Temple's bound for HeH₂³⁺ as a bent triatomic

Nuclei 1–3, of charges 1, 2, 1, are fixed in the xy plane with R₁₂ = 3, R₂₃ = 4.5 and an angle of 75° at 2, which the x axis bisects. An electron in ℝ³, at distances r₁, r₂, r₃ from them, has H = −½Δ − 1/r₁ − 2/r₂ − 1/r₃ in atomic units. We enclose its ground energy E from a trial function's mean ⟨H⟩ and variance σ².

Bounds are rounded outwards (lower ones down, upper ones up), and gaps come from the printed numbers. Each basis's ⟨H⟩ and Eckart's numerator are rounded up, and ρ and Eckart's denominator down.

The point group is Cs, and no two sites are equivalent. The distances, which the sums use unrounded, are
site | to 1 | to 2 | to 3 | others' charge/distance, summed | ⟨H⟩ in its 1s orbital
1 | 0 | 3 | 4.72 | 0.879 | −1.37
2 | 3 | 0 | 4.5 | 0.556 | −2.56
3 | 4.72 | 4.5 | 0 | 0.656 | −1.16

The ground state has no node, so the group leaves it unchanged, and all trial functions below are invariant too. If ρ is at most the next level of that symmetry, then ⟨(H−E)(H−ρ)⟩ ≥ 0, so E ≥ ⟨H⟩ − σ²/(ρ − ⟨H⟩) once ⟨H⟩ < ρ. Birman–Schwinger with N Sturmian shells on each of the 3 sites and a bounded tail certifies these floors under the first three such levels:
N | lowest | second | third | time
2 | −3.56 | −2.02 | −2.00 | 40 ms
4 | −2.91 | −1.51 | −1.34 | 40 ms
6 | −2.71 | −1.44 | −1.24 | 90 ms
8 | −2.64 | −1.42 | −1.22 | 0.2 s
12 | −2.59 | −1.41 | −1.21 | 2.0 s
13 | −2.581 | −1.408 | −1.204 | 3.0 s
So take ρ = −1.41.

As a first trial function u, add up
3e^(−0.4r₂²) + 10e^(−2r₂²) + 7e^(−12r₂²).
With T = −½Δ and V = T − H, normalized u has ⟨T⟩ = 1.85, ⟨V⟩ = 4.38, ‖Tu‖² = 12.525, 2⟨Tu,Vu⟩ = 35.212 and ⟨V²⟩ = 32.510. So ⟨H⟩ is in [−2.54, −2.53] and σ² = ‖Hu‖² − ⟨H⟩² ≈ 12.525 − 35.212 + 32.510 − 6.414, from unrounded integrals, is at most 3.41, which gives E ≥ −2.54 − 3.41/1.12 ≥ −5.59.

Now give each site Gaussians with exponents 0.1×2.5ʲ, j = 0–31 for s, 1–10 for p, 1–6 for d and 2–4 for f, and keep their combinations of that symmetry; the interval integrals take 4.2 s. Temple uses the Ritz vector, and Lehmann's bound is Temple's maximized over the basis, which grows in j or in angular momentum, whichever gives the smaller σ². The split is the percentage of σ² within 0.06 of a site, from 0.06 to 0.6, and beyond 0.6 (uncertified).
basis | size | ⟨H⟩ | σ² ≤ | split | Temple | Lehmann | its gap/(−E)
s, j≤3 | 12 | −2.384 | 4.07 | 40/53/7 | −6.57 | −4.39 | 78%
s, j≤6 | 21 | −2.551 | 2.88 | 88/12/<1 | −5.08 | −3.78 | 48%
s, j≤10 | 33 | −2.556 | 0.574 | 99/<1/1 | −3.06 | −2.95 | 15%
s, j≤15 | 48 | −2.5560 | 0.0643 | 93/1/6 | −2.613 | −2.611 | 2.1%
s, j≤20 | 63 | −2.55605 | 0.0108 | 56/5/39 | −2.5655 | −2.5648 | 0.34%
s, j≤25 | 78 | −2.55605 | 0.00535 | 12/9/79 | −2.5608 | −2.5600 | 0.15%
sp, j≤25 | 138 | −2.558338 | 0.00108 | 58/3/39 | −2.55928 | −2.55916 | 0.032%
sp, j≤31 | 156 | −2.558338 | 0.000503 | 10/7/83 | −2.55878 | −2.55866 | 0.013%
spd, j≤31 | 210 | −2.5584372 | 0.000126 | 34/9/57 | −2.558547 | −2.558536 | 0.0039%
spdf, j≤31 | 246 | −2.5584426 | 9.26×10⁻⁵ | 44/9/47 | −2.558524 | −2.558518 | 0.0029%
In the last row Temple's bound is 9.26×10⁻⁵/1.15 ≈ 8.1×10⁻⁵ under ⟨H⟩, and beats the Sturmian floor −2.581.

Raising the top exponent from 954 to 93132 divides σ² by 8.9 and lifts Temple's bound by 0.45, while the unrounded ⟨H⟩ moves by 2×10⁻⁵. A missing cusp costs variance in proportion to (charge × ψ)² at the site. The best ψ has |ψ| = 0.017 at {1}, |ψ| = 1.6 at {2} and |ψ| = 0.00089 at {3}, which, counting every site, predicts shares of <1%, 100% and <1%; within 0.06 of the sites, the row s, j≤10 has <1%, 100% and <1%. In the row s, j≤3, Lehmann's vector cuts Temple's error, measured from −2.5584426, 2.2-fold although only 49% of it is the wanted state; 32% is the last row's second Ritz state, at −1.40.

Leaving out some of the 246 functions moves the two unrounded bounds as follows:
left out | ⟨H⟩ rises by | Lehmann falls by
j>10 | 2.3×10⁻⁵ | 0.24
exponents up to 0.25 | 0.0033 | 0.0027
p | 0.0019 | 0.00077
d | 9.7×10⁻⁵ | 0.00012
f | 5.4×10⁻⁶ | 1.8×10⁻⁵
those on {1} | 0.00012 | 0.00012
those on {2} | 0.97 | 0.57
those on {3} | 1.1×10⁻⁶ | 6.6×10⁻⁷

With ρ = −2.02 from N = 2, Temple's last gap would be 0.00017 in place of 8.1×10⁻⁵. Lehmann's method with two levels under ρ = −1.21 gives E ≥ −2.558507. Its floor for the second level of this symmetry, with the second Ritz value, puts that level in [−1.4046, −1.4033], which is [1.1538, 1.1553] above E. By Eckart's inequality, at most (⟨H⟩ − E)/(ρ − E) ≤ 6.5×10⁻⁵/1.14 ≤ 5.8×10⁻⁵ of the last Ritz vector's squared norm lies outside the true state. Altogether −2.558507 ≤ E ≤ −2.5584426.